Choosing operators to bound the splitting between two spin states: one C–C σ bond and one C–N σ bond of aminoacetonitrile with its N1–C2 bond stretched to 1.95 Å

Aminoacetonitrile (C₂H₄N₂, SMILES NCC#N, with its heavy atoms numbered from the left), with its N1–C2 bond stretched from 1.46 to 1.95 Å. Bond lengths in Å: C2–C3 1.45. We keep 4 electrons in 4 atom-centred combinations of RHF/cc-pVDZ orbitals, and freeze the other 26. They are 1 = sp(C2→C3), 2 = sp(C3→C2), 3 = sp(N1→C2), 4 = sp(C2→N1).

Let a_p and b_p remove an up and a down electron from orbital p, and E_pq = a_p†a_q + b_p†b_q. Then H = Σ h_pq E_pq + ½ Σ (pq|rs) (E_pq E_rs − δ_qr E_ps) is defined by these rounded integrals, with h_pq = h_qp and (pq|rs) = (qp|rs) = (rs|pq). Any others are set to zero. That can drop small repulsion integrals, apart from their mean field, which we add to h. With that and the rounding, this H is only a model of the active space. Energies are in millihartree.
h11 = −1806, h22 = −1713, h33 = −1425, h44 = −1756, h12 = −528, h13 = −17, h14 = −117, h23 = −10, h24 = −15, h34 = −182
(11|11) = 814, (11|22) = 528, (11|33) = 290, (11|44) = 608, (22|22) = 853, (22|33) = 230, (22|44) = 383, (33|33) = 755, (33|44) = 374, (44|44) = 682
(12|12) = 15, (14|14) = 59, (24|24) = 5, (34|34) = 10
(11|12) = 9, (11|13) = 2, (11|14) = 15, (11|23) = −2, (11|34) = −18, (22|12) = 19, (22|13) = 3, (22|14) = 12, (22|23) = −4, (22|24) = −28, (22|34) = −4, (33|12) = −4, (33|13) = −4, (33|14) = 19, (33|23) = 2, (33|24) = 10, (33|34) = −11, (44|12) = −13, (44|14) = 29, (44|24) = 14, (44|34) = −4
(12|14) = 4, (12|24) = −3, (13|14) = −5, (14|23) = 3, (14|24) = −2, (14|34) = 4

Let E₁ be the lowest energy of this finite-basis H for 4 electrons with total spin 0 (sector 1), and E₂ that for 4 electrons with total spin 1 (sector 2), in the same orbitals. To bound E₂ − E₁ we need both energies from both sides. ⟨H⟩ is linear in the moments γ_pq = ⟨E_pq⟩ and Γ(pq|rs) = ⟨E_pq E_rs⟩ − δ_qr γ_ps, the spin-free one- and two-electron reduced density matrices (RDMs). As H is real, we can take the state to be real, with γ_pq = γ_qp and Γ(pq|rs) = Γ(rs|pq) = Γ(qp|sr). Minimizing ⟨H⟩ over all values of the moments that meet a chosen set of necessary conditions is a semidefinite program, and gives a lower bound (the variational 2-RDM method, or bootstrap).

Our operators are the excitations E_pq, the triplet excitations M_pq = √6 b_p†a_q, the singlet pairs S_pq = b_q a_p + b_p a_q, the triplet pairs T_pq = √6 a_q a_p, the hole pairs S† and T†, and c_p = √2 a_p and c†. The square roots only clear fractions. Averaging a state over all directions of its spin leaves γ and Γ unchanged, so we always do so, for trial states too. Then γ and Γ determine the averages of our operators' products. Normal ordering gives
⟨E_pq†E_rs⟩ = δ_pr γ_qs + Γ(qp|rs)
⟨S_pq†S_rs⟩ = Γ(pr|qs) + Γ(ps|qr)

The N-representability conditions that we impose are:
- Sum rules, two for the number of electrons and one for the total spin: in sector 1, Σ γ_pp = 4, Σ_r Γ(pq|rr) = 3γ_pq and Σ_r Γ(pr|rq) = 0, and in sector 2, Σ γ_pp = 4, Σ_r Γ(pq|rr) = 3γ_pq and Σ Γ(pq|qp) = −4.
- Box bounds: 0 ≤ γ_pp ≤ 2, 0 ≤ Γ(pp|qq) ≤ 4, and any other γ is within ±1 and Γ within ±2.
- ⟨A†A⟩ ≥ 0 for each single operator A above.
- The square O†O has ⟨O†O⟩ ≥ 0 for every real combination O of the operators in a chosen basis, so that their moment matrix ⟨A†B⟩ is positive semidefinite. It has a block for each type of operator, and the constant 1 counts as type E. Complete blocks give the P (S, T), Q (S†, T†) and G (E, M) conditions.

This H is small enough to diagonalize, so we do that first. To make a trial state for each sector, we take the main kets of its exact lowest state, and optimize and round their amplitudes. Each trial state, which we don't normalize, gives an upper bound. In its kets, pq creates the singlet pair a_p†b_q† + a_q†b_p†, pp creates a_p†b_p†, and a lone p creates a_p†.
ψ₁ = 100|12 34⟩ + 94|22 34⟩ + 78|11 34⟩ + 73|12 33⟩ + 64|22 33⟩ + 62|11 33⟩ + 61|22 44⟩ + 60|12 44⟩ + 44|11 44⟩ − 5|23 44⟩ − 4|11 23⟩ + 3|13 22⟩ − 3|13 44⟩ + 3|14 23⟩ + 2|24 33⟩
Its energy is U₁ ≈ −5504.193, and its correlation energy, counted from the determinant of its most occupied natural orbitals, is 46. The orbitals hold 0.92, 1.08, 1.06 and 0.94 electrons.

ψ₂ = 50|12 3 4⟩ + 47|22 3 4⟩ + 38|11 3 4⟩ + 6|44 2 3⟩ + 4|44 1 3⟩ − 3|33 1 4⟩ − 3|33 2 4⟩ + 2|11 2 3⟩ − 2|14 2 3⟩
Its energy is U₂ ≈ −5244.589, and its correlation energy, counted from the determinant of its most occupied natural orbitals, is 11.5. The orbitals hold 0.91, 1.09, 1.00 and 1.01 electrons, each rounded separately. We also solve each sector with complete blocks beforehand, and use those bounds and the exact energies to decide when to stop.

Each sector's gap is its U minus its lower bound, a gain is a rise of that bound, and the window on E₂ − E₁ is the sum of the two gaps. We use one basis for both sectors. We start with these operators in the basis:
Complete blocks: M, S†, T, T†
The bounds are then −5530.25 and −5694.

At each step we look for single operators or groups of up to three that would rule out either sector's minimizer, and shortlist them by cheap estimates that use the trial states. We try each candidate by solving both sectors again, and keep the one that narrows the window most per operator. Those that we show or work through are picked afterwards: the winner, the best for each sector alone, and a sample that favours the better ones. We give each with the lowest eigenvalue that its block would have at each sector's minimizer. It can gain only where that is negative. Choices are made before rounding, and ties or very near ties are broken arbitrarily. Gains, losses and computed bounds follow from the rounded gaps, so a very small gain or loss shows as zero. Moments, matrix entries, weights and other diagnostics are each rounded from unrounded values, so they can disagree in the last digits, or show as zero when small. Numbers are computed in floating point unless they are called proved. Proved bounds are rounded outwards, and their differences come from the printed numbers. By the minimizer we mean the optimal moments, taken near their analytic centre if they aren't unique.

The dual solution is a certificate: it writes ⟨H⟩ as the bound plus nonnegative terms, such as weighted squares. A term's slack is its value in ψ, so the slacks add up to the gap and show where the bound, or ψ, falls short. In a tight certificate, an operator's square can therefore have a large weight only if the operator nearly annihilates ψ. A certificate's split into squares isn't unique, so squares that we quote in different places can come from different splits.

Step 1. The gaps are 26.06 and 449. We try 15 candidates, and show 8.
Sector 2. Terms with most slack, taking at most one from each block: the square of M43 + 0.71 M33 + 0.42 M22 + 0.31 M12 + … with weight 75 has 266; the square of T34† − 0.5 T12† − 0.36 T13† − 0.33 T23† + … with weight 33 has 58.
Sector 2. The off-diagonal moments that lower the minimizer's energy most, relative to ψ₂, are γ34 = 0.94 (0.00 in ψ₂; coefficient −364 in ⟨H⟩, counting every term with this moment), Γ(11|34) = 0.76 (0.00 in ψ₂; coefficient −36 in ⟨H⟩) and Γ(33|34) = 0.66 (0.00 in ψ₂; coefficient −22 in ⟨H⟩).
The minimizer in sector 2 has Γ(13|32) = −0.07 (−0.49 in ψ₂; coefficient 0 in ⟨H⟩), Γ(13|31) = −0.97 (−0.47 in ψ₂; coefficient 0 in ⟨H⟩), γ11 = 0.97, γ12 = 0.98, γ22 = 1.03 and Γ(23|32) = −0.80. For O = E31 − 0.9 E32,
⟨O†O⟩ = [γ11 + Γ(13|31)] + 0.81[γ22 + Γ(23|32)] − 1.8[γ12 + Γ(13|32)] = 0.00 + 0.19 − 1.64 = −1.45, against 0.01 in ψ₂.
add | eigenvalue in sector 1 | in sector 2 | gain in sector 1 | in sector 2
E11, E21, E33 | −0.041 | −0.21 | 0.84 | 17
E14, E22, E24 | −0.00023 | −0.050 | 0.01 | 2
E21, E22, E44 | −0.10 | −0.49 | 14.25 | 96
E31, E32 | 0.0006 | −0.80 | 0.00 | 129
E31, E32, E41 | 0.0005 | −1.0 | 0.00 | 178
E32, E41 | 0.028 | −0.64 | 0.00 | 111
S11, S12, S24 | −0.000056 | −0.58 | 0.00 | 83
S12, S22 | −0.00019 | −0.72 | 0.01 | 111
We keep E31 and E32. The operator E32 − 1.1 E31 takes an electron from the antibonding combination of sp(C3→C2) and sp(C2→C3), φ2 − 1.1φ1 (where φ_p is orbital p), which holds only 0.012 electrons. So its square averages to only 0.012 in ψ₂, against 0.55 for E32 alone. The new certificate in sector 2 has E32 in the square of E31 − 0.94 E32, with weight 131, and its cross terms with E32 supply −247 of the coefficient −1056 of γ12 in ⟨H⟩.

Step 2. The gaps are 26.06 and 320. We try 22 candidates, and show 7.
The minimizer in sector 2 has Γ(13|31) = −0.65 (−0.47 in ψ₂; coefficient 0 in ⟨H⟩) and Γ(23|32) = −0.65 (−0.53 in ψ₂; coefficient 0 in ⟨H⟩). For A = E31, B = E32 and C = E44,
⟨A†A⟩ = γ11 + Γ(13|31) = 0.3504
⟨A†B⟩ = γ12 + Γ(13|32) = 0.37311, ⟨B†B⟩ = γ22 + Γ(23|32) = 0.3973
⟨A†C⟩ = Γ(13|44) = −0.008, ⟨B†C⟩ = Γ(23|44) = −0.037, ⟨C†C⟩ = γ44 + Γ(44|44) = 0.94
So O = A − 0.94B − 0.03C has ⟨O†O⟩ = −0.00075, against 0.013 in ψ₂.
add | eigenvalue 1 | eigenvalue 2 | gain 1 | gain 2
E13 | 0.0006 | −0.000053 | 0.00 | 0
E21, E22, E44 | −0.10 | −0.53 | 14.28 | 60
E22 | 0.0005 | −0.00029 | 0.00 | 0
E33 | −0.00013 | −0.0023 | 0.01 | 0
E41, E42 | 0.0001 | −1.1 | 0.00 | 142
E44 | 0.0005 | −0.00042 | 0.00 | 0
S33, S34, S44 | −0.00024 | −1.0 | 0.02 | 123
We keep E41 and E42. The operator E42 − 1.1 E41 takes an electron from the antibonding combination of sp(C3→C2) and sp(C2→C3), φ2 − 1.1φ1, which holds only 0.012 electrons. So its square averages to only 0.015 in ψ₂, against 0.58 for E42 alone. The new certificate in sector 2 has E42 in the square of E42 − 0.86 E41 + 0.44 E31 − 0.38 E32, with weight 93, and its cross terms with E42 supply −159 of the coefficient −1056 of γ12 in ⟨H⟩.

Step 3. The gaps are 26.06 and 177.9. We try 21 candidates, and show 9.
The minimizer in sector 2 has Γ(33|34) = 0.57 (0.00 in ψ₂; coefficient −22 in ⟨H⟩), Γ(33|33) = 0, Γ(33|44) = 0.69 and Γ(34|43) = −0.28. For O = S33 − 0.8 S34,
⟨O†O⟩ = 2Γ(33|33) + 0.64[Γ(33|44) + Γ(34|43)] − 3.2Γ(33|34) = 0.00 + 0.26 − 1.82 = −1.56, against less than 0.01 in ψ₂.
add | eigenvalue 1 | eigenvalue 2 | gain 1 | gain 2
E12 | −0.00045 | −0.024 | 0.04 | 1.5
E21, E22, E44 | −0.10 | −0.20 | 14.31 | 11.9
E22 | 0 | −0.0017 | 0.00 | 0.1
E33, E34 | −0.00042 | −0.47 | 0.04 | 38.2
E43 | −0.00023 | −0.0011 | 0.02 | 0.0
E44 | −0.00011 | −0.010 | 0.00 | 0.5
S12, S22 | −0.00019 | −0.23 | 0.01 | 5.6
S33, S34 | −0.000094 | −0.95 | 0.00 | 93.3
S33, S34, S44 | −0.00024 | −1.1 | 0.02 | 102.7
We keep S33 and S34.

Step 4. The gaps are 26.06 and 84.6. We try 23 candidates, and show 8.
Sector 1. Terms with most slack: the square of M42 − 0.87 M41 − 0.85 M31 − 0.66 M24 + … with weight 32 has 8; the square of T14 − 0.69 T24 − 0.42 T23 + 0.33 T13 + … with weight 26 has 2.2; the square of T23† + 0.69 T13† − 0.42 T14† − 0.33 T24† + … with weight 26 has 2.2.
The minimizer in sector 2 has Γ(12|21) = −0.36 (0.56 in ψ₂; coefficient 15 in ⟨H⟩) and Γ(22|22) = 0.09 (0.52 in ψ₂). For A = E22, B = E21 and C = E44,
⟨A†A⟩ = γ22 + Γ(22|22) = 1.11
⟨A†B⟩ = γ12 + Γ(12|22) = 1.39, ⟨B†B⟩ = γ11 + Γ(12|21) = 0.69
⟨A†C⟩ = Γ(22|44) = 1.22, ⟨B†C⟩ = Γ(12|44) = 0.48, ⟨C†C⟩ = γ44 + Γ(44|44) = 0.90
So O = A − 0.8B − 0.5C has ⟨O†O⟩ = −1.3, against 0.06 in ψ₂.
add | eigenvalue 1 | eigenvalue 2 | gain 1 | gain 2
E11 | −0.00062 | −0.052 | 0.06 | 5.2
E21, E22 | −0.00079 | −0.64 | 0.13 | 38.3
E21, E22, E44 | −0.10 | −0.85 | 14.62 | 61.6
E22 | 0.0001 | −0.0067 | 0.00 | 0.6
E23 | 0.0001 | −0.0031 | 0.00 | 0.4
S12, S22 | −0.0011 | −1.0 | 0.03 | 45.3
S14 | −0.00021 | −0.030 | 0.03 | 1.3
S23 | −0.00022 | −0.00065 | 0.03 | 0.0
We keep E21, E22 and E44. The operator E22 − 1.1 E21 takes an electron from the antibonding combination of sp(C3→C2) and sp(C2→C3), φ2 − 1.1φ1, which holds only 0.012 electrons. So its square averages to only 0.037 in ψ₂, against 1.6 for E22 alone. The new certificate in sector 2 has E22 in the square of E22 − 0.62 E44 − 0.6 E21 + 0.12 E41 + …, with weight 74, and its cross terms with E22 supply 18 of the coefficient 24 of Γ(14|22) in ⟨H⟩.

Step 5. The gaps are 11.44 and 22.99. We try 22 candidates, and show 7.
Sector 1. Terms with most slack: the square of E22 − 0.81 E21 − 0.29 E44 + 0.08 E41 + … with weight 192 has 6.4; the square of M24 + 0.56 M14 + 0.55 M41 + 0.49 M31 + … with weight 23 has 1.4.
Sector 2. Slack in each block or other part of the certificate, leaving out any that rounds to zero: box bounds 0.2, single operators 0.2, E 8.0, M 3.2, S 0.3, S† 9.5, T† 1.6.
Sector 2. Terms with most slack: the square of S12† + 0.98 S11† − 0.44 S24† − 0.43 S23† + … with weight 70 has 7; the square of E22 − 0.63 E44 − 0.59 E21 + 0.19 E41 + … with weight 73 has 6.
The minimizer in sector 1 has this moment matrix. For A = S33, B = S34 and C = S11,
⟨A†A⟩ = 2Γ(33|33) = 0.74109
⟨A†B⟩ = 2Γ(33|34) = 1.00580, ⟨B†B⟩ = Γ(33|44) + Γ(34|43) = 1.36507
⟨A†C⟩ = 2Γ(13|13) = −0.011, ⟨B†C⟩ = 2Γ(13|14) = 0.007, ⟨C†C⟩ = 2Γ(11|11) = 0.68
So O = A − 0.74B + 0.02C has ⟨O†O⟩ = −0.00036, against 0.0024 in ψ₁.
add | eigenvalue 1 | eigenvalue 2 | gain 1 | gain 2
E11, E12 | −0.027 | −0.086 | 7.26 | 7.77
E12 | −0.0032 | −0.061 | 0.68 | 5.29
E12, E34, E43 | −0.033 | −0.11 | 5.78 | 7.49
E13 | −0.00021 | −0.00046 | 0.04 | 0.04
E43 | −0.014 | −0.057 | 1.95 | 1.91
S11 | −0.00026 | −0.000013 | 0.02 | 0.00
S14 | −0.00015 | −0.0018 | 0.01 | 0.05
We keep E11 and E12. The operator E12 − 1.1 E11 takes an electron from the antibonding combination of sp(C3→C2) and sp(C2→C3), φ2 − 1.1φ1, which holds only 0.012 electrons. So its square averages to only 0.039 in ψ₂, against 1.6 for E12 alone. The new certificate in sector 2 has E12 in the square of E22 − 0.63 E44 − 0.59 E21 + 0.56 E12 − 0.47 E11 + …, with weight 90.

Step 6. The gaps are 4.18 and 15.22. We try 21 candidates, and show 6.
The minimizer in sector 2 has Γ(14|14) = −0.086 (0.00 in ψ₂; coefficient 59 in ⟨H⟩), Γ(14|24) = 0.105 (0.00 in ψ₂; coefficient −4 in ⟨H⟩), Γ(14|41) = −0.523 (−0.49 in ψ₂; coefficient 59 in ⟨H⟩), γ11 = 0.908, γ12 = 0.946, γ22 = 1.094, γ44 = 0.99, Γ(14|42) = −0.486 and Γ(24|42) = −0.532. For O = E41 − 0.8 E42 + 0.3 E14,
⟨O†O⟩ = [γ11 + Γ(14|41)] + 0.64[γ22 + Γ(24|42)] + 0.09[γ44 + Γ(14|41)] − 1.6[γ12 + Γ(14|42)] + 0.6Γ(14|14) − 0.48Γ(14|24) = 0.385 + 0.360 + 0.042 − 0.736 − 0.052 − 0.050 = −0.051, against 0.060 in ψ₂.
add | eigenvalue 1 | eigenvalue 2 | gain 1 | gain 2
E14 | −0.00033 | −0.047 | 0.04 | 4.57
E24 | −0.00036 | −0.038 | 0.05 | 4.37
E33 | −0.0043 | −0.033 | 0.18 | 1.80
S11, S12, S44 | −0.038 | −0.28 | 0.94 | 6.39
S14 | −0.00028 | −0.00078 | 0.03 | 0.02
S44 | −0.0021 | −0.037 | 0.05 | 0.55
We keep E14, which moves an electron from sp(C2→N1) to sp(C2→C3). The new certificate in sector 2 has E14 in the square of E41 − 0.92 E42 + 0.53 E44 + 0.22 E14 + …, with weight 76, and its cross terms with E14 supply 33 of the coefficient 59 of Γ(14|14) in ⟨H⟩.

Step 7. The gaps are 4.14 and 10.65. We try 21 candidates, and show 9.
Sector 2. Slack by part: E 4.8, M 1.5, S 0.3, S† 4.0, T 0.1.
Sector 2. Terms with most slack: the square of E41 − 0.87 E42 + 0.23 E44 + 0.18 E14 + … with weight 102 has 3.0; the square of S12† − 0.84 S24† + 0.77 S11† − 0.68 S14† + … with weight 56 has 2.1; the square of M21 + 0.74 M11 + 0.4 M31 − 0.31 M12 + … with weight 40 has 0.9.
Sector 2. Off the diagonal, the energy is lowered most by γ34 = 0.028 (0.004 in ψ₂; coefficient −364 in ⟨H⟩), γ14 = 0.080 (0.061 in ψ₂; coefficient −234 in ⟨H⟩), Γ(11|34) = 0.08 (0.00 in ψ₂; coefficient −36 in ⟨H⟩) and Γ(14|14) = −0.031 (0.003 in ψ₂; coefficient 59 in ⟨H⟩).
The minimizer in sector 1 has Γ(14|14) = −0.025 (0.001 in ψ₁; coefficient 59 in ⟨H⟩). For A = S44, B = S11, C = S12 and D = S34,
⟨A†A⟩ = 2Γ(44|44) = 0.509
⟨A†B⟩ = 2Γ(14|14) = −0.049, ⟨B†B⟩ = 2Γ(11|11) = 0.706
⟨A†C⟩ = 2Γ(14|24) = 0.014, ⟨B†C⟩ = 2Γ(11|12) = 0.897, ⟨C†C⟩ = Γ(11|22) + Γ(12|21) = 1.14
⟨A†D⟩ = 2Γ(34|44) = 0.837, ⟨B†D⟩ = 2Γ(13|14) = 0.017, ⟨C†D⟩ = Γ(13|24) + Γ(14|23) = 0.035, ⟨D†D⟩ = Γ(33|44) + Γ(34|43) = 1.37
So O = A + 0.9B − 0.7C − 0.6D has ⟨O†O⟩ = −0.10, against 0.008 in ψ₁.
add | eigenvalue 1 | eigenvalue 2 | gain 1 | gain 2
1 | −0.0011 | −0.0058 | 0.31 | 0.99
E24 | −0.00035 | −0.017 | 0.01 | 1.42
E34, E43 | −0.0078 | −0.11 | 0.51 | 1.64
E43 | −0.0039 | −0.059 | 0.26 | 0.73
S11, S12, S44 | −0.038 | −0.11 | 0.92 | 2.12
S13 | −0.00013 | −0.0034 | 0.01 | 0.05
S13, S44 | −0.0032 | −0.040 | 0.06 | 0.49
S14 | −0.00029 | −0.000086 | 0.03 | 0.00
S22 | −0.0010 | −0.000029 | 0.08 | 0.00
We keep E24, which moves an electron from sp(C2→N1) to sp(C3→C2). The operator E24 + 0.9 E14 puts an electron into the bonding combination of sp(C3→C2) and sp(C2→C3), φ2 + 0.9φ1, which already holds 1.98 electrons. So its square averages to only 0.024 in ψ₂, against 0.50 for E24 alone. The new certificate in sector 2 has E24 in the square of E44 + 0.81 E14 − 0.7 E22 + 0.69 E24 + …, with weight 76.

Step 8. The gaps are 4.13 and 9.23. We try 21 candidates, and show 9.
Sector 1. Terms with most slack: the square of M41 + 0.92 M24 − 0.8 M42 + 0.46 M31 + … with weight 12 has 1.0; the square of E22 − 0.85 E21 − 0.79 E11 + 0.69 E12 + … with weight 176 has 0.5.
Sector 1. Off the diagonal, the energy is lowered most by γ14 = 0.040 (0.030 in ψ₁; coefficient −234 in ⟨H⟩), Γ(14|41) = −0.471 (−0.443 in ψ₁; coefficient 59 in ⟨H⟩) and Γ(14|14) = −0.025 (0.001 in ψ₁; coefficient 59 in ⟨H⟩).
The minimizer in sector 2 has Γ(14|43) = −0.07 (0.00 in ψ₂; coefficient 8 in ⟨H⟩) and Γ(24|43) = 0.06 (0.00 in ψ₂; coefficient 0 in ⟨H⟩). For A = E43, B = E41 and C = E42,
⟨A†A⟩ = γ33 + Γ(34|43) = 0.04
⟨A†B⟩ = γ13 + Γ(14|43) = −0.02, ⟨B†B⟩ = γ11 + Γ(14|41) = 0.40
⟨A†C⟩ = γ23 + Γ(24|43) = 0.12, ⟨B†C⟩ = γ12 + Γ(14|42) = 0.47, ⟨C†C⟩ = γ22 + Γ(24|42) = 0.57
So O = A + 0.9B − 0.8C has ⟨O†O⟩ = −0.18, against 0.010 in ψ₂.
add | eigenvalue 1 | eigenvalue 2 | gain 1 | gain 2
1 | −0.0012 | −0.0053 | 0.45 | 0.79
E23 | −0.0046 | −0.0012 | 0.09 | 0.10
E33 | −0.0050 | −0.020 | 0.45 | 0.79
E34 | −0.000013 | −0.064 | 0.00 | 1.12
E43 | −0.0042 | −0.10 | 0.37 | 0.68
S11, S12 | −0.014 | −0.050 | 0.15 | 0.32
S11, S44 | −0.0066 | −0.021 | 0.39 | 0.44
S12 | −0.00039 | −0.00038 | 0.03 | 0.03
S14, S44 | −0.0033 | −0.033 | 0.06 | 0.36
We keep the constant.

Step 9. The gaps are 3.68 and 8.44. We try 18 candidates, and show 8.
The minimizer in sector 2 has γ14 = 0.076 (0.061 in ψ₂; coefficient −234 in ⟨H⟩) and γ24 = 0.031 (0.049 in ψ₂; coefficient −30 in ⟨H⟩). For A = E31, B = E32 and C = E34,
⟨A†A⟩ = γ11 + Γ(13|31) = 0.434
⟨A†B⟩ = γ12 + Γ(13|32) = 0.480, ⟨B†B⟩ = γ22 + Γ(23|32) = 0.534
⟨A†C⟩ = γ14 + Γ(13|34) = 0.073, ⟨B†C⟩ = γ24 + Γ(23|34) = 0.027, ⟨C†C⟩ = γ44 + Γ(34|43) = 0.041
So O = A − 0.8B − 0.8C has ⟨O†O⟩ = −0.048, against 0.0084 in ψ₂.
add | eigenvalue 1 | eigenvalue 2 | gain 1 | gain 2
E23 | −0.0057 | −0.0019 | 0.24 | 0.15
E34 | −0.00018 | −0.056 | 0.01 | 1.01
E34, E43 | −0.0089 | −0.18 | 0.72 | 2.19
E43 | −0.0051 | −0.17 | 0.29 | 1.17
S12, S22, S44 | −0.033 | −0.10 | 0.72 | 2.41
S22 | −0.0013 | −0.000042 | 0.04 | 0.01
S23 | −0.00012 | −0.0080 | 0.00 | 0.28
S44 | −0.000029 | −0.046 | 0.00 | 1.36
We keep E43, which moves an electron from sp(N1→C2) to sp(C2→N1). The new certificate in sector 2 has E43 in the square of E22 + 0.68 E11 − 0.47 E44 + 0.17 E43 − 1.27 + …, with weight 130, and its cross terms with E43 supply −75 of the coefficient −364 of γ34 in ⟨H⟩.

Step 10. The gaps are 3.39 and 7.27. We try 18 candidates, and show 9.
Sector 2. Slack by part: E 3.6, M 1.0, S 0.3, S† 2.4.
The minimizer in sector 2 has Γ(13|34) = 0.024 (−0.010 in ψ₂; coefficient 0 in ⟨H⟩) and Γ(23|34) = −0.021 (0.008 in ψ₂; coefficient 0 in ⟨H⟩). For A = E31, B = E34 and C = E32,
⟨A†A⟩ = γ11 + Γ(13|31) = 0.44
⟨A†B⟩ = γ14 + Γ(13|34) = 0.103, ⟨B†B⟩ = γ44 + Γ(34|43) = 0.04
⟨A†C⟩ = γ12 + Γ(13|32) = 0.48, ⟨B†C⟩ = γ24 + Γ(23|34) = 0.01, ⟨C†C⟩ = γ22 + Γ(23|32) = 0.53
So O = A − B − 0.8C has ⟨O†O⟩ = −0.14, against 0.008 in ψ₂.
add | eigenvalue 1 | eigenvalue 2 | gain 1 | gain 2
E23 | −0.0067 | −0.0019 | 0.54 | 0.14
E34 | −0.0043 | −0.070 | 0.43 | 1.02
S11, S22 | −0.0049 | −0.0061 | 0.26 | 0.08
S12 | −0.00051 | −0.0012 | 0.02 | 0.08
S12, S22 | −0.0090 | −0.048 | 0.09 | 0.13
S12, S22, S44 | −0.039 | −0.10 | 0.84 | 1.77
S13, S23, S44 | −0.00075 | −0.092 | 0.04 | 0.86
S22 | −0.0012 | −0.00094 | 0.06 | 0.08
S23 | −0.00014 | −0.0094 | 0.01 | 0.35
We keep E34, which moves an electron from sp(C2→N1) to sp(N1→C2). The new certificate in sector 2 has E34 in the square of E22 + 0.95 E11 + 0.38 E34 − 2.9 + …, with weight 375.

Step 11. The gaps are 2.959 and 6.25. We try 16 candidates, and show 8.
Sector 1. Terms with most slack: the square of E41 − 0.86 E44 + 0.75 E32 + 1.37 + … with weight 39 has 0.7; the square of M44 + 0.73 M33 − 0.46 M41 + 0.37 M42 + … with weight 46 has 0.7.
Sector 1. Off the diagonal, the energy is lowered most by γ14 = 0.038 (0.030 in ψ₁; coefficient −234 in ⟨H⟩), Γ(14|14) = −0.029 (0.001 in ψ₁; coefficient 59 in ⟨H⟩), Γ(14|41) = −0.463 (−0.443 in ψ₁; coefficient 59 in ⟨H⟩) and γ13 = 0.002 (−0.003 in ψ₁; coefficient −34 in ⟨H⟩).
Sector 2. Terms with most slack: the square of E41 − 0.89 E42 + 0.75 E14 + 0.62 E24 + … with weight 87 has 2.5; the square of S23† + 0.92 S13† − 0.16 S22† − 0.14 S44† + … with weight 72 has 0.8; the square of M21 − 0.91 M22 − 0.72 M12 + 0.48 M11 + … with weight 51 has 0.6.
The minimizer in sector 1 has Γ(22|22) = 0.5027 (0.509 in ψ₁), Γ(24|24) = −0.025 (0.000 in ψ₁; coefficient 5 in ⟨H⟩), Γ(14|24) = 0.011 (0.000 in ψ₁; coefficient −4 in ⟨H⟩), Γ(11|22) = 0.5729, Γ(12|21) = 0.5704, Γ(12|22) = 0.5352 and Γ(44|44) = 0.26. For O = S22 − 0.94 S12 + 0.1 S44,
⟨O†O⟩ = 2Γ(22|22) + 0.8836[Γ(11|22) + Γ(12|21)] + 0.02Γ(44|44) − 3.76Γ(12|22) + 0.4Γ(24|24) − 0.376Γ(14|24) = 1.0054 + 1.0102 + 0.0052 − 2.0124 − 0.0100 − 0.0041 = −0.0057, against 0.0071 in ψ₁.
add | eigenvalue 1 | eigenvalue 2 | gain 1 | gain 2
E13 | −0.0062 | −0.0016 | 0.434 | 0.19
E13, E23 | −0.0069 | −0.013 | 0.705 | 0.30
E23 | −0.0068 | −0.0010 | 0.538 | 0.10
S11, S12, S44 | −0.045 | −0.089 | 0.882 | 0.96
S11, S44 | −0.0044 | −0.0080 | 0.278 | 0.40
S12, S22, S44 | −0.035 | −0.092 | 0.753 | 1.21
S13 | 0.0015 | −0.00058 | 0.000 | 0.02
S14 | 0.0014 | −0.00091 | 0.000 | 0.04
We keep S12, S22 and S44. To see why S22 and S12 go together, note that S22|22 3 4⟩ = S12|12 3 4⟩. These kets have amplitudes 47 and 50 in ψ₂, so they cancel in S22 − 0.94 S12. Its square averages to 0.001 in ψ₂, against 1.0 for S22 alone. The new certificate in sector 2 has S12 in the square of S22 − 0.92 S12 + 0.32 S44 − 0.1 S34 + …, with weight 25, and its cross terms with S12 supply 4.6 of the coefficient 6 of Γ(14|23) in ⟨H⟩.

With 19 operators added, the gaps are 2.206 and 5.04. We stop here, because little is left to gain in this way. Complete blocks would leave 1.346 and 4.68. This is what each of the earlier choices is now worth:
operators | loss in sector 1 if removed | in sector 2
E31, E32 | 0.381 | 41.6
E41, E42 | 0.336 | 60.2
S33, S34 | 0.530 | 0.33
E21, E22, E44 | 21.87 | 22.95
E11, E12 | 3.92 | 3.49
E14 | 0.072 | 0.66
E24 | 0.060 | 0.51
1 | 0.387 | 0.77
E43 | 0.744 | 0.43
E34 | 0.343 | 0.46

The sum-of-squares certificate for the conditions that we chose, rounded to rational numbers and verified in exact arithmetic, proves E₁ ≥ −5506.400. These are some of its main squares:
weight | operator | slack
678 | E22 + 0.48 E11 + 0.36 E44 − 1.85 + … | 0.12
352 | E11 + 0.59 E44 + 0.46 E21 − 1.56 + … | 0.15
112 | M22 − 0.71 M21 + 0.47 M12 + 0.39 M44 + … | 0.17
39 | M44 − 0.54 M43 + 0.47 M34 + 0.31 M33 + … | 0.10
The sum E11 + E22 counts the electrons in sp(C2→C3) and sp(C3→C2) together, and that number fluctuates much less than its parts: its variance is 0.0013 in ψ₁, against 0.43 for E22 alone.

The sum-of-squares certificate for the conditions that we chose, rounded to rational numbers and verified in exact arithmetic, proves E₂ ≥ −5249.64. These are some of its main squares:
weight | operator | slack
478 | E11 + 0.72 E22 + 0.54 E44 − 2.27 + … | 0.1
227 | E22 − 0.44 E21 + 0.39 E12 − 1.06 + … | 0.3
96 | E41 − 0.83 E42 + 0.31 E14 + 0.31 E24 + … | 1.2
62 | M21 − 0.69 M22 + 0.52 M11 − 0.51 M12 + … | 0.6

With the trial states, we have proved −5506.40 ≤ E₁ ≤ −5504.19 and −5249.64 ≤ E₂ ≤ −5244.58, and so 254.55 ≤ E₂ − E₁ ≤ 261.82. In particular, sector 1 is the lower. This holds for this rounded H, and is not a bound for the real molecule. Our earlier diagonalization gave E₂ − E₁ ≈ 259.35.